LiBe⁶⁺ at a bond length of 1.5: a short moment bootstrap, with its complete proof

An electron moves around two fixed nuclei on the z axis: A, of charge 4, at z = −0.75, and B, of charge 3, at z = 0.75. Its distances are a from A and b from B. E is the ground-state energy. In atomic units, without the constant Coulomb energy between A and B,
  H = −∇²/2 + V, with V = −4/a − 3/b.
A large variational calculation gives a computed E, which guides the searches but is not used in the proofs. The task is to bound E from both sides without a basis set, by a proof that can be checked by hand.

Use the prolate spheroidal coordinates λ = 2(a + b)/3 and μ = 2(a − b)/3, and let p = λ² − μ², so that λ ≥ 1, −1 ≤ μ ≤ 1 and V = 4μ/(3p) − 28λ/(3p). The lowest state is unique and has no nodes, so it is a function of λ and μ. With Δ = ∇²,
  |∇λ|² = 16(λ² − 1)/(9p), |∇μ|² = 16(1 − μ²)/(9p), ∇λ·∇μ = 0, Δλ = 32λ/(9p), Δμ = −32μ/(9p).

Let ψ be the lowest state, ⟨X⟩ the mean of X with weight |ψ|², and g = ∇ ln ψ. For any function f, ⟨f(H − E)⟩ = 0, which after integrating by parts reads
  ⟨f|g|²/2 + f(V − E) − Δf/4⟩ = 0.
For any vector field Y, integrating by parts gives
  ⟨Y·g + div Y/2⟩ = 0,
where div(h∇v) = ∇h·∇v + hΔv. Here Y and ∇f must stay bounded near the charges, have no jumps, and grow at most like a power, so that no boundary term is left. The bootstrap keeps a few of these identities, forgets that they come from a wave function, and allows any probability distribution of the configuration and of g that satisfies them. The bound is the lowest energy of any allowed distribution. An identity that this distribution already satisfies can't improve it alone. One that it violates may not either, if other distributions tie with it. To prove a bound, add the identities with multipliers, so that f and Y become sums. Completing the square in g gives
  ⟨f(V − E) − Δf/4 + div Y/2 − |Y|²/(2f)⟩ ≤ 0, provided that f ≥ 0.
So if the function in these brackets is nowhere negative with E₀ in place of E, then (E − E₀)⟨f⟩ ≥ 0, and E ≥ E₀. “Proved” means that this was verified rigorously for all configurations by Bernstein subdivision. Proved bounds are rounded outwards, the window comes from the printed bounds, and its percentage is rounded up. Limits are for ε → 0⁺, and a vanishing probability can still add to a mean that is large there. The distributions are rounded, so they meet even the kept identities only to within about 3% of their terms.

Each round scans a list of 18 simple identities for single additions, taking each f with its matching Y. It also looks for groups, by adding all the identities up to some degree and, if they gain, dropping the least useful in turn. It sets aside additions that gain too little, are numerically doubtful, or would bring more than 6 new identities or 11 in all. Of the rest it keeps the one with the largest estimate of ln(old gap/new gap)/(n + 1), even if another has a better bound. Here n is the number of identities added, and the gap is to the computed E. Any other additions shown are picked afterwards, and only if their bounds are worse and don't nearly tie. The tests on the distributions also come afterwards, and play no part in the choice.

Start with (1) and (2):
  (1) f = 1: ⟨|g|²⟩/2 + 4⟨μ/p⟩/3 − 28⟨λ/p⟩/3 − E = 0.
  (2) Y = ∇λ: ⟨∇λ·g⟩ + 16⟨λ/p⟩/9 = 0.
With f = 1 and Y = 6∇λ, E ≥ −32 is proved.
The allowed distribution with the lowest energy is about this one (computed), which no wave function has:
  probability 1 at λ = 1/ε + 1, μ = 0 (far away, in the midplane), with g = −6∇λ
  probability 12ε at λ = 1, μ = ε − 1 (at A), with g = −6∇λ

Round 1. Some of the candidate identities, tested on this distribution with E = −32:
  (3) Y = ∇μ: ⟨∇μ·g⟩ − 16⟨μ/p⟩/9 = 0.
    Here the left side is 0 + 10.7 ≈ 10.7.
  (4) Y = μ∇μ: ⟨μ∇μ·g⟩ + 8⟨1/p⟩/9 − 8⟨μ²/p⟩/3 = 0.
    Here the left side is 0 + 5.3 − 16.0 ≈ −10.7.
  (5) f = μ: ⟨μ|g|²⟩/2 + 8⟨μ/p⟩/9 − 28⟨λμ/p⟩/3 + 4⟨μ²/p⟩/3 − E⟨μ⟩ = 0.
    Here the left side is 0 − 5.3 + 56.0 + 8.0 + 0 ≈ 58.7.
  (6) Y = μ∇λ: ⟨μ∇λ·g⟩ + 16⟨λμ/p⟩/9 = 0.
    Here the left side is 0 − 10.7 ≈ −10.7.
Adding identities to those kept so far would give (computed):
  (3): E ≥ −24.5
  (4): E ≥ −11.2
  (5) and (6): E ≥ −29.8
Keep (4). With f = 1 and Y = 3.3∇λ − 3μ∇μ, E ≥ −11.24 is proved.
The allowed distribution with the lowest energy is about this one (computed), which no wave function has:
  probability 1 at λ = 1.162, μ = −0.86 (0.23 from A), with g = −3.3∇λ − 2.58∇μ

Round 2. Some of the candidate identities, tested on this distribution with E = −11.24:
  (7) f = μ²: ⟨μ²|g|²⟩/2 − 8⟨1/p⟩/9 + 8⟨μ²/p⟩/3 − 28⟨λμ²/p⟩/3 + 4⟨μ³/p⟩/3 − E⟨μ²⟩ = 0.
    Here the left side is 6.0 − 1.5 + 3.2 − 13.1 − 1.4 + 8.3 ≈ 1.5.
  (3) as above.
    Here the left side is −1.96 + 2.50 ≈ 0.54.
  (8) f = λ: ⟨λ|g|²⟩/2 − 8⟨λ/p⟩/9 − 28⟨λ²/p⟩/3 + 4⟨λμ/p⟩/3 − E⟨λ⟩ = 0.
    Here the left side is 9.4 − 1.7 − 20.6 − 2.2 + 13.1 ≈ −2.0.
  (9) Y = λ∇λ: ⟨λ∇λ·g⟩ + 8⟨λ²/p⟩/3 − 8⟨1/p⟩/9 = 0.
    Here the left side is −3.91 + 5.90 − 1.46 ≈ 0.53.
  (10) Y = μ²∇λ: ⟨μ²∇λ·g⟩ + 16⟨λμ²/p⟩/9 = 0.
    Here the left side is −2.49 + 2.50 ≈ 0.01.
  (6) as above.
    Here the left side is 2.89 − 2.91 ≈ −0.02.
  (11) Y = λ∇μ: ⟨λ∇μ·g⟩ − 16⟨λμ/p⟩/9 = 0.
    Here the left side is −2.27 + 2.91 ≈ 0.64.
Adding identities to those kept so far would give (computed):
  (3): E ≥ −10.84
  (8) and (9): E ≥ −11.20
  (6): no gain (meaning under about 1% of what is left to gain)
  (7) and (10): E ≥ −10.45
  (11): E ≥ −10.87
Keep (7) and (10). Leaving one of them out would give, for example (computed):
  (7) alone: E ≥ −11.09
  (10) alone: no gain
With none left out, the optimum is near f = 1 + 0.815μ² and Y = (3.16 + 2.57μ²)∇λ − 4.39μ∇μ.
The search goes on, and adds identities in two more rounds. A short proof is then sought for each round in turn, from the last back, and this is the latest round that gives one. The best bound proved along the way, by Bernstein subdivision, is E ≥ −10.107, with f = 1 − 0.6μ + 0.03λ² + 0.204μ² and Y = (2.706 + 0.45λ − 1.9μ + 0.64μ²)∇λ + (1.4 + 0.3λ − 3.136μ)∇μ.

For a short proof, settle for E₀ = −10.5. Try larger and larger scales for the multipliers, rounding them to whole numbers one at a time and optimizing the rest again. The shortest proof found has f = 17 + 14μ² and Y = (54 + 44μ²)∇λ − 75μ∇μ. Then
  Δf = 448(1 − 3μ²)/(9p)
  div Y = −16(75 − 108λ − 225μ² − 88λμ²)/(9p)
  |Y|² = 16(54 + 44μ²)²(λ² − 1)/(9p) + 10000μ²(1 − μ²)/p
  U = f(V − E₀) − Δf/4 + div Y/2 = (189p(17 + 14μ²) − 8(178 + 141λ − 51μ − 534μ² + 118λμ² − 42μ³))/(18p)
No term of f is negative, so it remains to show that 2fU ≥ |Y|². Multiply by D = 9(λ² − μ²), which is positive:
  2DU = −1424 − 1128λ + 408μ + 3213λ² + 1059μ² − 944λμ² + 336μ³ + 2646λ²μ² − 2646μ⁴
  D|Y|² = −46656 + 46656λ² + 13968μ² + 76032λ²μ² − 120976μ⁴ + 30976λ²μ⁴
  N = D(2fU − |Y|²) = 22448 − 19176λ + 6936μ + 7965λ² − 15901μ² − 31840λμ² + 11424μ³ + 13932λ²μ² + 90820μ⁴ − 13216λμ⁴ + 4704μ⁵ + 6068λ²μ⁴ − 37044μ⁶
N/(Df²) is lowest near λ = 1.2, μ = −0.7, so try simple squares, including some that are small there, along with factors that can't be negative in any configuration, and choose among them by linear programming:
  N = 9150(1 − 2μ²)²(1 − μ²) + (211 + 400μ² + 200μ⁴)(6 − 5λ)² + 142(5 − 4λ)² + 1106μ⁴(1 − μ²) + 460μ⁴(λ² − μ²) + 216μ⁴(1 + μ) + 2(209 + 1960μ² + 304μ⁴)(λ − 1)² + 102(1 + μ)⁴(17 + 11μ²) + 3μ² + 12λ²μ² + 24μ⁴
In the final forms, every term is a product of squares and of factors that are nonnegative in the allowed ranges, so N ≥ 0 everywhere, and E ≥ −10.5.

For an upper bound, try ψ = P exp(−S), with S = αλ and P a polynomial. With the parameters optimized (computed), a constant polynomial gives −7.442. Add up to three more terms, one at a time, for as long as each closes at least 5% of the gap to the computed E and leaves the working short.
For the first of them, 10 candidates are tried. The best, and a few of those that do clearly worse, would give:
  μ: −8.364
  μ³: −8.340
  λ²μ²: −8.591
  λμ: −8.308
  μ²: −8.633
Keep μ².
The other nine are tried for the next term, and are listed in the same way:
  μ³: −9.716
  λ²μ²: −8.633
  λμ: −9.435
  λ³: −8.633
Keep μ³.
The other eight are tried for the next term, and are listed in the same way:
  μ: −9.907
  λμ²: −9.716
  λμ: −9.891
Keep μ.

Take S = 3λ and P = 1 + 8μ² − 7μ³ − 3μ. By the variational principle E ≤ ⟨WP² + |∇P|²/2⟩/⟨P²⟩, where ⟨X⟩ is now the mean of X with weight exp(−2S). Here
  W = V + ΔS/2 − |∇S|²/2 = 4(6 − 3λ + μ − 6λ²)/(3p)
  P² = 1 − 6μ + 25μ² − 62μ³ + 106μ⁴ − 112μ⁵ + 49μ⁶
  |∇P|²/2 = 8(9 − 96μ + 373μ² − 576μ³ + 59μ⁴ + 672μ⁵ − 441μ⁶)/(9p)
The volume element is proportional to λ² − μ², with μ from −1 to 1 and λ from 1 to ∞. Every integrand is then a polynomial times exp(−kλ), and the integrals Aₙ of λⁿ exp(−kλ) obey Aₙ = A₀ + nAₙ₋₁/k.
With the exact means, ⟨P²⟩ = 9907/399 and ⟨WP² + |∇P|²/2⟩ ≈ −245.80, which proves E ≤ −9.899.

Together, −10.5 ≤ E ≤ −9.899, a window of 0.601. The continuum starts at 0, so the state is bound, and the window is at most 6.1% of its binding energy.